Charge transfer with four strictly correlated electrons on 8 sites of a triangular lattice

A finite lattice model has four electrons, at most one per site. Along two unit vectors at 60°, the sites are A (1,0), B (2,0), C (3,0), D (1,1), E (2,1), F (0,2), G (1,2), H (0,3):

  A B C
   D E
  F G
   H

The Coulomb pair energy 120/r is rounded to w = 120, 69, 60, 45, 40 at squared distances r² = 1, 3, 4, 7, 9. For 0 ≤ x ≤ 0.9 the mean occupations are ρ = A 1 − x, B 0.5, C 0.5, D 0.1 + x, E 0.4, F 0.7, G 0.5, H 0.3. A plan is a mixture of configurations (lists of occupied sites) with these means, and V(x) is the least mean repulsion of any plan.

The pair energies are
    B   C   D   E   F   G   H
A 120  60 120  69  69  60  45
B     120 120 120  60  69  45
C          69 120  45  60  40
D             120 120 120  69
E                  69 120  60
F                     120 120
G                         120

Lower bounds. For a potential u on the sites, let c be the least of repulsion minus summed u over the 70 configurations. Averaging over a plan gives V(x) ≥ c + Σ u_i ρ_i(x), a line of slope u_D − u_A. Each u below is optimal at the stated x, and a configuration that attains c is in brackets.
1. At x = 0, u = (33, 93, 9, 108, 80, 48, 71, 0) has c = 507 − 254 = 253 (ABEF) and Σuρ = 195.9 + 75x, so V ≥ 448.9 + 75x.
2. At x = 0.9, u = (19, 75, 0, 139, 75, 75, 75, 0) has c = 403 − 158 = 245 (ACDH) and Σuρ = 190.4 + 120x, so V ≥ 435.4 + 120x.
3. Lines 1 and 2 cross at x = 0.3, where u = (33, 89, 5, 135, 80, 75, 71, 0) has c = 507 − 277 = 230 (ABEF) and Σuρ = 213.5 + 102x, so V ≥ 443.5 + 102x.
4. Lines 2 and 3 cross at x = 0.45, where u = (28, 84, 0, 139, 75, 75, 75, 0) has c = 498 − 262 = 236 (ABFG) and Σuρ = 203.9 + 111x, so V ≥ 439.9 + 111x.

Upper bounds. At both ends, and wherever the highest line changes, a plan attains it:
x = 0: 0.4 ACFG + 0.2 ABEF + 0.2 ABEH + 0.1 ABFG + 0.1 ACDH costs 0.4·414 + 0.2·507 + 0.2·459 + 0.1·498 + 0.1·403 = 448.9.
Lines 1 and 3, x = 5.4/27 = 0.2: 0.4 ACFG + 0.2 ABEF + 0.2 BDEH + 0.1 ABFG + 0.1 ACDH costs 0.4·414 + 0.2·507 + 0.2·534 + 0.1·498 + 0.1·403 = 463.9.
Lines 3 and 4, x = 3.6/9 = 0.4: 0.4 ACFG + 0.2 BDEF + 0.2 BDEH + 0.1 ABFG + 0.1 ACDH costs 0.4·414 + 0.2·609 + 0.2·534 + 0.1·498 + 0.1·403 = 484.3.
Lines 4 and 2, x = 4.5/9 = 0.5: 0.4 ACFG + 0.2 BDEF + 0.2 BDEH + 0.1 ACDH + 0.1 BDFG costs 0.4·414 + 0.2·609 + 0.2·534 + 0.1·403 + 0.1·609 = 495.4.
x = 0.9: 0.4 CDFG + 0.2 BDEF + 0.2 BDEH + 0.1 ACDH + 0.1 BDFG costs 0.4·534 + 0.2·609 + 0.2·534 + 0.1·403 + 0.1·609 = 543.4.
Mixing neighbouring plans attains it in between, so V is exact throughout. Its greatest sag below its end-to-end chord is 6.6, and relative to that the largest gap was 41% with 2 lines and 6.8% with 3.

At a kink two potentials are optimal, so their difference stops a combination of counts n from fluctuating:
x | slope | in every optimal plan
0.2 | 75 → 102 | 27n(DF) − 4n(BC) = 23
0.4 | 102 → 111 | 9n(DG) + 5n(FH) = 14
0.5 | 111 → 120 | n(AB) = 1
For any bias b between 75 and 102, V(x) − bx is least at x = 0.2.